Foreseeing from small pieces where a 2-RDM bound needs help: 8 electrons in 8 orbitals of cis-hex-3-ene-1,5-diyne with its C4–C5 bond stretched to 3.55 Å

cis-hex-3-ene-1,5-diyne (C₆H₄, SMILES C#C/C=C\C#C, with its heavy atoms numbered from the left), with its C4–C5 bond stretched from 1.41 to 3.55 Å. Bond lengths in Å: C3–C4 1.34; C5–C6 1.20. We keep 8 electrons in 8 localized RHF/6-31G orbitals, and freeze the other 32. Filled in the mean field: 1 = σ(C3–C4), 2 = σ(C4–C5), 3 = π(C3–C4), 4 = π(C5–C6). Empty: 5 = π*(C3–C4), 6 = π*(C5–C6), 7 = σ*(C4–C5), 8 = σ*(C3–C4).

H = Σ h_pq E_pq + ½ Σ (pq|rs)(E_pq E_rs − δ_qr E_ps), where E_pq = a_p†a_q + b_p†b_q, and a and b annihilate up and down electrons. Our bounds are for this finite model, defined by these rounded integrals, with h_pq = h_qp, (pq|rs) = (qp|rs) = (rs|pq) and all others zero. Repulsion integrals under 8 were replaced by their mean field. All energies are in millihartree.
h11 = −3398, h22 = −2298, h33 = −2549, h44 = −1883, h55 = −2259, h66 = −1600, h77 = −2495, h88 = −2111, h12 = 9, h17 = 17, h18 = 80, h27 = −161, h28 = 52, h34 = −1, h35 = 111, h46 = −233, h56 = 3, h78 = 115
(11|11) = 750, (11|22) = 229, (11|33) = 514, (11|44) = 117, (11|55) = 512, (11|66) = 121, (11|77) = 436, (11|88) = 676, (22|22) = 451, (22|33) = 212, (22|44) = 320, (22|55) = 209, (22|66) = 360, (22|77) = 344, (22|88) = 227, (33|33) = 454, (33|44) = 115, (33|55) = 461, (33|66) = 119, (33|77) = 372, (33|88) = 496, (44|44) = 472, (44|55) = 113, (44|66) = 481, (44|77) = 203, (44|88) = 118, (55|55) = 494, (55|66) = 117, (55|77) = 369, (55|88) = 519, (66|66) = 516, (66|77) = 222, (66|88) = 122, (77|77) = 487, (77|88) = 427, (88|88) = 661
(12|12) = 10, (13|13) = 65, (15|15) = 26, (17|17) = 32, (18|18) = 146, (24|24) = 22, (26|26) = 39, (27|27) = 141, (28|28) = 10, (35|35) = 140, (37|37) = 14, (38|38) = 29, (46|46) = 139, (57|57) = 14, (58|58) = 42, (67|67) = 12, (78|78) = 31
(11|12) = −19, (11|17) = −23, (11|27) = 130, (11|28) = −37, (11|46) = 17, (11|78) = 15, (22|12) = 9, (22|17) = 12, (22|18) = −29, (22|27) = −96, (22|28) = 18, (22|35) = −38, (22|46) = 102, (22|78) = −17, (33|17) = −9, (33|18) = −10, (33|27) = 105, (33|28) = −23, (33|35) = −13, (33|46) = 16, (33|78) = 13, (44|27) = −104, (44|28) = 17, (44|35) = −11, (44|46) = −8, (44|78) = −13, (55|12) = −9, (55|18) = 15, (55|27) = 104, (55|28) = −25, (55|35) = 18, (55|46) = 15, (55|78) = 13, (66|18) = −8, (66|27) = −124, (66|28) = 20, (66|35) = −12, (66|46) = 11, (66|78) = −15, (77|12) = 10, (77|17) = 10, (77|18) = −87, (77|27) = 83, (77|35) = −93, (77|46) = 49, (88|12) = −15, (88|17) = −14, (88|18) = 10, (88|27) = 125, (88|28) = −36, (88|35) = 9, (88|46) = 17, (88|78) = 13
(12|17) = 16, (12|18) = −16, (12|35) = −13, (12|78) = −13, (13|25) = −8, (13|58) = 47, (15|38) = 27, (17|28) = −9, (17|78) = −28, (18|27) = −36, (18|35) = 109, (24|26) = 28, (24|47) = −11, (24|67) = −15, (26|47) = −13, (26|67) = −21, (27|28) = −20, (27|35) = −37, (27|46) = −45, (27|78) = 10, (28|35) = −8, (28|78) = 10, (37|57) = −12

We want to raise a lower bound on the energy E of the lowest singlet. In a large molecule, trying every condition would be too slow. Can small pieces of it, as in the method of increments, tell us which to add? The variational 2-RDM (two-electron reduced density matrix) lower bound, or bootstrap, is a semidefinite program. Its unknowns are the one- and two-body moments (expectation values), and it minimizes ⟨H⟩ under conditions that the true state meets. The moments that it finds, the minimizer, need not be those of any state. They can be taken real, and averaged over spin rotations and the changes of orbitals' signs that leave H unchanged. We start with the sum rules ⟨N⟩ = 8, ⟨E_pq N⟩ = 8⟨E_pq⟩ and ⟨S²⟩ = 0, and with ⟨O†O⟩ ≥ 0 for every O that removes two electrons (the P condition), adds two (Q) or moves one (G). At each step we try several further conditions, and keep the cheapest that gains at least two thirds as much as the best.

For orbital 1, say, n1 = E11, m1 = 2 − n1, S1 is its spin, and z1, s1 and d1 project on zero, single and double occupation. A configuration lists the number of electrons in each orbital. The upper bound comes from a trial state, here the lowest singlet eigenvector, at −12437.845. Its main configurations, with their weights rounded down, are 22220000 75.0%, 20220020 8.5%, 21220010 5.7%, 22022000 2.3%, 22200200 2.3%, 21210110 1.7%. Numbers are computed in floating point unless they are called proved. Proved bounds are rounded outwards. Unproved energies and gains can be off by 1 in their last digit, as we round them so that they add up. Working uses the printed numbers, an expectation value given without working uses the unrounded moments, and a 0 may be a small number rounded.

We group each empty orbital with the filled one with which it has the largest exchange integral (pq|pq), which gives {1,8}, {2,7}, {3,5} and {4,6}. A piece is a few of these groups, with the other orbitals frozen at their mean-field occupations. P, Q and G are exact for two electrons or two holes, so the error starts with pairs of groups. We compare them with the lowest singlet of each such piece that has two to four empty orbitals.
piece | filled orbitals | largest integral that excites both | gap
{1,2,7,8} | σ(C3–C4) and σ(C4–C5) | (18|27) = −36 | 1.310
{1,3,5,8} | σ(C3–C4) and π(C3–C4) | (18|35) = 109 | 1.119
{1,4,6,8} | σ(C3–C4) and π(C5–C6) | none | 0.004
{2,3,5,7} | σ(C4–C5) and π(C3–C4) | (27|35) = −37 | 1.782
{2,4,6,7} | σ(C4–C5) and π(C5–C6) | (27|46) = −45 | 4.608
{3,4,5,6} | π(C3–C4) and π(C5–C6) | none | 0.001
If these errors simply added, the whole bound's would be 8.824.

Step 1. P, Q and G give −12454.690, which leaves a gap of 16.845. We show a few of the moments, rounded, in units of 10⁻³. We mostly pick ones that differ a lot from the trial state's, or that a test below depends on.
moment | meaning | trial state | minimizer
d6 | π*(C5–C6) doubly occupied | 31 | 43
m2m3 | holes in σ(C4–C5) times holes in π(C3–C4) | 27 | 91
m2n6 | holes in σ(C4–C5) times electrons in π*(C5–C6) | 42 | 95
m3n7 | holes in π(C3–C4) times electrons in σ*(C4–C5) | 28 | 93
m4n6 | holes in π(C5–C6) times electrons in π*(C5–C6) | 144 | 177
S2·S6 | spin correlation of σ(C4–C5) and π*(C5–C6) | 0 | 6
E64² | a pair from π(C5–C6) to π*(C5–C6) | −340 | −374
Against the trial state, the minimizer changes the terms of H that move no electrons by −0.67. Among the others, it saves most on moving a pair from π(C5–C6) to π*(C5–C6) (−4.73), then two electrons from σ(C3–C4) and π(C3–C4) to π*(C3–C4) and σ*(C3–C4) (−3.78), then a pair from σ(C4–C5) to π*(C5–C6) (−3.21).
With K = n5 + n6 + n7 + n8 electrons excited, ⟨K(K − 1)⟩/⟨K⟩ would be 1 for double excitations alone. It is 1.10 in the trial state and 1.54 in the minimizer, whose excitations come in larger bunches.

To find the numbered tests, we scan thousands of simple inequalities at the minimizer, and pick a few that it breaks, favouring short ones with a large estimated gain.

(1) The spin of σ(C4–C5) can couple to π*(C5–C6) only while that holds one electron, and S2·S6 is −¾ in a singlet and ¼ in a triplet. So S2·S6 ≤ ¼ s6.
⟨¼ s6 − S2·S6⟩ = ¼(7) − 6 = −4.25, which is impossible. The trial state gives 5.2.

(2) An odd number of electrons in σ(C4–C5), π(C5–C6) and π*(C5–C6) leaves a net spin. With Y = m2 + m4 − n6 − 1 and T = S2 + S4 + S6, Y + 2Tz is odd, so its square is at least 1, and averaging over rotations gives 3Y² + 4T² ≥ 3.
⟨Y²⟩ = ⟨1 − m2 − m4 + 3 n6 + 2 z2 + 2 z4 + 2 d6 + 2 m2m4 − 2 m2n6 − 2 m4n6⟩ = 1000 − 279 − 115 + 3(94) + 2(108) + 2(41) + 2(43) + 2(31) − 2(95) − 2(177) = 790
⟨T²⟩ = ⟨¾ s2 + ¾ s4 + ¾ s6 + 2 S2·S4 + 2 S2·S6 + 2 S4·S6⟩ = ¾(64) + ¾(33) + ¾(7) + 2(−18) + 2(6) + 2(−3) = 48
⟨3Y² + 4T² − 3⟩ = 3(790) + 4(48) − 3000 = −438, which is impossible. The trial state gives 0.1.

Erdahl's T1 condition is ⟨O†O + OO†⟩ ≥ 0 for any sum O of products of three annihilators. The three-body terms cancel. T2 is like T1, but for products of a creator followed by two annihilators. Braces limit O to some orbitals. Doublet or quartet limits O to that spin. We can ask that a few orbitals have a positive reduced density matrix, with only the electron numbers and spins that the other orbitals can complete. Its higher moments are new unknowns, shared with any other condition on those orbitals.
A condition's cost is its number of Lagrange multipliers: one for an equation or inequality, and r(r + 1)/2 for each spin block with r rows, which makes 6304 for P, Q and G. Its gain is the rise in the bound when we add it and solve again. Its gain in its piece is defined in the same way, for the piece made of its own orbitals, with the conditions kept so far that lie there.
condition | cost | gain in its piece | gain
T1 on {2,3,5,7} | 220 | 1.316 | 1.789
T1 on {2,4,6,7} | 220 | 4.352 | 8.026
T1 on {3,4,5,6} | 220 | 0.000 | 0.181
quartet T2 on {1,2,7,8} | 300 | 1.289 | 0.569
quartet T2 on {1,3,5,8} | 300 | 0.853 | 0.425
density matrix of {1,4,6,8} | 945 | 0.004 | 0.399
We keep T1 on {2,4,6,7}, and the gap falls to 8.819.

Step 2. The unit is now 10⁻⁴.
moment | meaning | trial state | minimizer
z1 | σ(C3–C4) empty | 33 | 65
m1n7 | holes in σ(C3–C4) times electrons in σ*(C4–C5) | 68 | 278
S3·S6 | spin correlation of π(C3–C4) and π*(C5–C6) | −1 | −75
S4·S5 | spin correlation of π(C5–C6) and π*(C3–C4) | 0 | −72
E51E83 | electrons from σ(C3–C4) to π*(C3–C4) and from π(C3–C4) to σ*(C3–C4) | 58 | −218
⟨K(K − 1)⟩/⟨K⟩ is 1.35, against 1.10 in the trial state.

The negative eigenvalues of the whole T1 matrix, over spin orbitals, add up to −3736 in those units, with most weight on products of the orbitals 178 (8%), 235 (6%), 267 (6%) and 257 (5%). Those of T2 add up to −16570, led by 7†35 (3%), 2†27 (3%), 2†18 (2%) and 7†27 (2%).

(3) An odd number of electrons in σ(C3–C4), σ*(C4–C5) and σ*(C3–C4) leaves a net spin. With Y = m1 − n7 − n8 + 1 and T = S1 + S7 + S8, Y + 2Tz is odd, so 3Y² + 4T² ≥ 3.
⟨Y²⟩ = ⟨1 + 3 m1 − n7 − n8 + 2 z1 + 2 d7 + 2 d8 − 2 m1n7 − 2 m1n8 + 2 n7n8⟩ = 10000 + 3(213) − 2888 − 262 + 2(65) + 2(995) + 2(57) − 2(278) − 2(321) + 2(143) = 8811
⟨T²⟩ = ⟨¾ s1 + ¾ s7 + ¾ s8 + 2 S1·S7 + 2 S1·S8 + 2 S7·S8⟩ = ¾(83) + ¾(899) + ¾(147) + 2(8) + 2(−39) + 2(−68) ≈ 649
⟨3Y² + 4T² − 3⟩ = 3(8811) + 4(649) − 30000 = −971, which is impossible. The trial state gives 185.

(4) W = 3 S1·S3 + 2 S1·S8 vanishes unless σ(C3–C4) has an unpaired electron. If only orbital 3 has one too, W ≥ −9/4, and if only 8 has, W ≥ −3/2. If both have, W is 5/4 in the quartet and −5/4 ± ½√7 in the doublets. So, rounding down, W ≥ −(21/8) s1.
⟨(21/8) s1 + 3 S1·S3 + 2 S1·S8⟩ = (21/8)(83) + 3(−67) + 2(−39) ≈ −61, which is impossible. The trial state gives 50.

T2′ extends T2 by letting each of its two squares add its own single annihilators, on any of the same orbitals, to O.
condition | cost | gain in its piece | gain
T1 on {1,2,7,8} | 220 | 1.289 | 1.231
T1 on {1,4,6,8} | 220 | 0.000 | 0.124
T1 on {2,3,5,7} | 220 | 1.316 | 0.749
quartet T2 on {1,3,5,8} | 300 | 0.853 | 0.421
quartet T2 on {2,3,5,7} | 300 | 1.316 | 0.318
quartet T2 on {2,4,6,7} | 300 | 0.000 | 0.055
T1 on {1,2,3,5,7,8} | 2695 | 4.040 | 4.364
T2′ on {3,4,5,6} | 2928 | 0.001 | 0.118
We keep T1 on {1,2,3,5,7,8}, and the gap falls to 4.455.

Step 3.
moment | meaning | trial state | minimizer
m3 | holes in π(C3–C4) | 772 | 866
m4n8 | holes in π(C5–C6) times electrons in σ*(C3–C4) | 22 | 123
n6n8 | electrons in π*(C5–C6) times electrons in σ*(C3–C4) | 22 | 139
E72E53 | electrons from σ(C4–C5) to σ*(C4–C5) and from π(C3–C4) to π*(C3–C4) | 994 | 1253
E72E64 | electrons from σ(C4–C5) to σ*(C4–C5) and from π(C5–C6) to π*(C5–C6) | 1085 | 1390

From here on, if no candidate gains much, we also try T2′ on one or two pieces of three groups, which we pick by an estimate on the whole molecule.
condition | cost | gain in its piece | gain
T1 on {1,2,7,8} | 220 | 1.289 | 0.000
quartet T2 on {1,2,7,8} | 300 | 1.289 | 0.000
quartet T2 on {3,4,5,6} | 300 | 0.000 | 0.002
density matrix of {1,4,6,8} | 945 | 0.004 | 0.010
density matrix of {2,3,5,7} | 945 | 1.782 | 0.083
T1 on {1,2,4,6,7,8} | 2695 | 2.164 | 0.504
T2′ on {1,3,5,8} | 2928 | 1.116 | 0.044
T2′ on {2,4,6,7} | 2928 | 0.185 | 0.235
quartet T2 on {2,3,4,5,6,7} | 4095 | 1.100 | 0.136
T2′ on {1,2,3,5,7,8} | 30201 | 1.475 | 1.944
T2′ on {1,2,4,6,7,8} | 30201 | 2.755 | 1.302
The last addition has cut the gain of T1 on {1,2,7,8} from 1.231 to 0.000. We keep T2′ on {1,2,3,5,7,8}, and the gap falls to 2.511.

At two of the three steps, a condition with the largest gain in its piece also gained most in the whole. These three additions cost 33116. Leaving out each addition in turn would lose 4.171, 0.030 and 1.944. For comparison, P, Q and G would leave 3.789 with all of T1 at a cost of 15792, or 0.583 with all of T2′ at a cost of 164856.

For the conditions that we kept, the Lagrange multipliers write H as a constant plus terms with nonnegative expectation values (a sum-of-squares certificate, too long to print). Rounding them and the trial state, checking in exact arithmetic and rounding the result outwards proves −12440.357 ≤ E ≤ −12437.844.
Evaluating the certificate in the trial state shows where the remaining gap is, rounded so as to add up: 0.163 in P, 0.122 in Q, 1.409 in G, 0.227 in T1 on {2,4,6,7}, 0.079 in T1 on {1,2,3,5,7,8} and 0.511 in T2′ on {1,2,3,5,7,8}.